Closed-form bounds for triangulene in the Hubbard model

The molecule is C₂₂H₁₂, with the SMILES [CH]1C=Cc2cc3c4c(cc5cccc6cc1c2c4c65)C=C[CH]3. Its 22 carbons, numbered in that order, have one π orbital each, and the 27 bonds are 1–2–…–19, 20–21–22, 1–16, 4–17, 6–22, 7–18, 8–20, 10–19 and 14–19. The Hamiltonian is H = −t Σ hᵢⱼ + U Σ nᵢ↑nᵢ↓, where hᵢⱼ = Σσ (c†ᵢσ cⱼσ + h.c.) hops along a bond. Here t = 1 and U = 4, so energies are in units of t.

We bracket E₀, the lowest energy of this finite lattice model with 22 π electrons, from the bond graph and its spectrum. Working figures are rounded, while bounds come from interval arithmetic.

Bounds are rounded outwards (lower ones down, upper ones up), and working figures to the nearest. Gaps and percentages come from the printed bounds, and a percentage after “at least” is rounded down.

The graph is bipartite, with the 12 atoms 1, 3, 5, 7, 9, 11, 13, 15, 17, 19, 20 and 22 on one sublattice and 10 on the other, so by Lieb's theorem the ground state has spin 1. Its adjacency matrix A has two zero eigenvalues, and the others are ±x, where y = x² solves y¹⁰ − 27y⁹ + 309y⁸ − … + 1452 = 0. So x = 2.6328, 2.1490 (twice), 1.5434 (twice), 1.5242, 1 (three times) and 0.8632. Dropping the repulsion gives E₀ ≥ −2Σx ≥ −30.810.

Langer and Mattis's bound splits H − 22 by spin, into two copies of Tσ + Σsᵢ(nᵢσ − ½), where Tσ is one spin's hopping and sᵢ = 2nᵢ,−σ − 1 = ±1 is conserved. With s the diagonal matrix of those signs, each is at least −½tr√(A² + 1 − (As + sA)). Changing sign on one sublattice reverses only the last term, so by concavity it can be dropped:
E₀ ≥ 22 − tr√(A² + 1) ≈ 22 − 2(2.8163 + 2×2.3703 + 2×1.8390 + 1.8230 + 3×1.4142 + 1.3210) − 2×1 = −17.2430, and the certified bound is E₀ ≥ −17.243.

Counting closed walks avoids the eigenvalues. From tr A² = 54, Jensen's inequality gives E₀ ≥ 22 − 22√(27/11 + 1) ≥ −18.891. The graph has 27 bonds, 42 two-bond paths, 66 three-bond paths, 10 three-armed stars and six 6-cycles, so tr A⁴ = 2×27 + 4×42 = 222 and tr A⁶ = 2×27 + 12×42 + 6×66 + 12×10 + 12×6 = 1146. The Gauss rule with these moments of y = x² has nodes at the roots of 82y² − 551y + 525, 1.1494 and 5.5701, with weights 15.5049 and 6.4951. It can only overestimate √(y + 1), whose fourth derivative is negative, so E₀ ≥ −17.380, which recovers 92% of the 1.648 that Jensen lost.

For upper bounds, let the two spins fill the negative levels of −A with opposite staggered potentials ±Δ. At Δ = 1.5, with ω = √(x² + Δ²), each eigenvalue ±x contributes −x²/ω to the hopping energy and Δ/ω to the total staggered moment.

x | eigenvalues | ω | x²/ω | Δ/ω
2.6328 | 2 | 3.030 | 2.288 | 0.495
2.1490 | 4 | 2.621 | 1.762 | 0.572
1.5434 | 4 | 2.152 | 1.107 | 0.697
1.5242 | 2 | 2.139 | 1.086 | 0.701
1.0000 | 6 | 1.803 | 0.555 | 0.832
0.8632 | 2 | 1.731 | 0.430 | 0.867
0.0000 | 2 | 1.500 | 0.000 | 1.000

The hopping energy is −22.414, and the moment per atom is m = 0.7361. Each atom's double occupancy is (1 − mᵢ²)/4, and uneven moments only lower the total, so this spin-density wave's repulsion is at most 22(1 − m²) ≈ 10.079, and E₀ ≤ −12.335. A self-consistent unrestricted determinant reaches −12.378, with |n↑ − n↓| = 0.78 (5, 9, 15), 0.77 (1, 3, 11, 13, 20, 22), 0.76 (2, 12, 21), 0.68 (7, 17, 19) and 0.67 (4, 6, 8, 10, 14, 16, 18) on the atoms in brackets.

A product of singlets puts the six-electron ground state on the hexagons {1, 2, 3, 4, 16, 17}, {6, 7, 8, 20, 21, 22} and {10, 11, 12, 13, 14, 19} (at most −3.6687 each), and leaves one electron on each of atoms 5, 9, 15 and 18. The other nine bonds average to zero, so E₀ ≤ −11.006.

With the unrestricted determinant, −17.243 ≤ E₀ ≤ −12.378, a gap of 39% of that state's binding energy from separate atoms. A matrix-product state of bond dimension 200 reaches −14.629, so at least 46% of that gap is on the upper side. Redoing the closed-form constructions at other U gives:

U | E₀ ≥ | ≤ spin-density wave | ≤ product of singlets | gap to the best of these
0.5 | −28.426 | −28.083 | −21.825 | 1.2%
1 | −26.269 | −25.376 | −19.803 | 3.5%
2 | −22.587 | −20.078 | −16.228 | 12%
8 | −11.263 | −6.584 | −6.144 | 71%
16 | −6.374 | −3.353 | −3.180 | 90%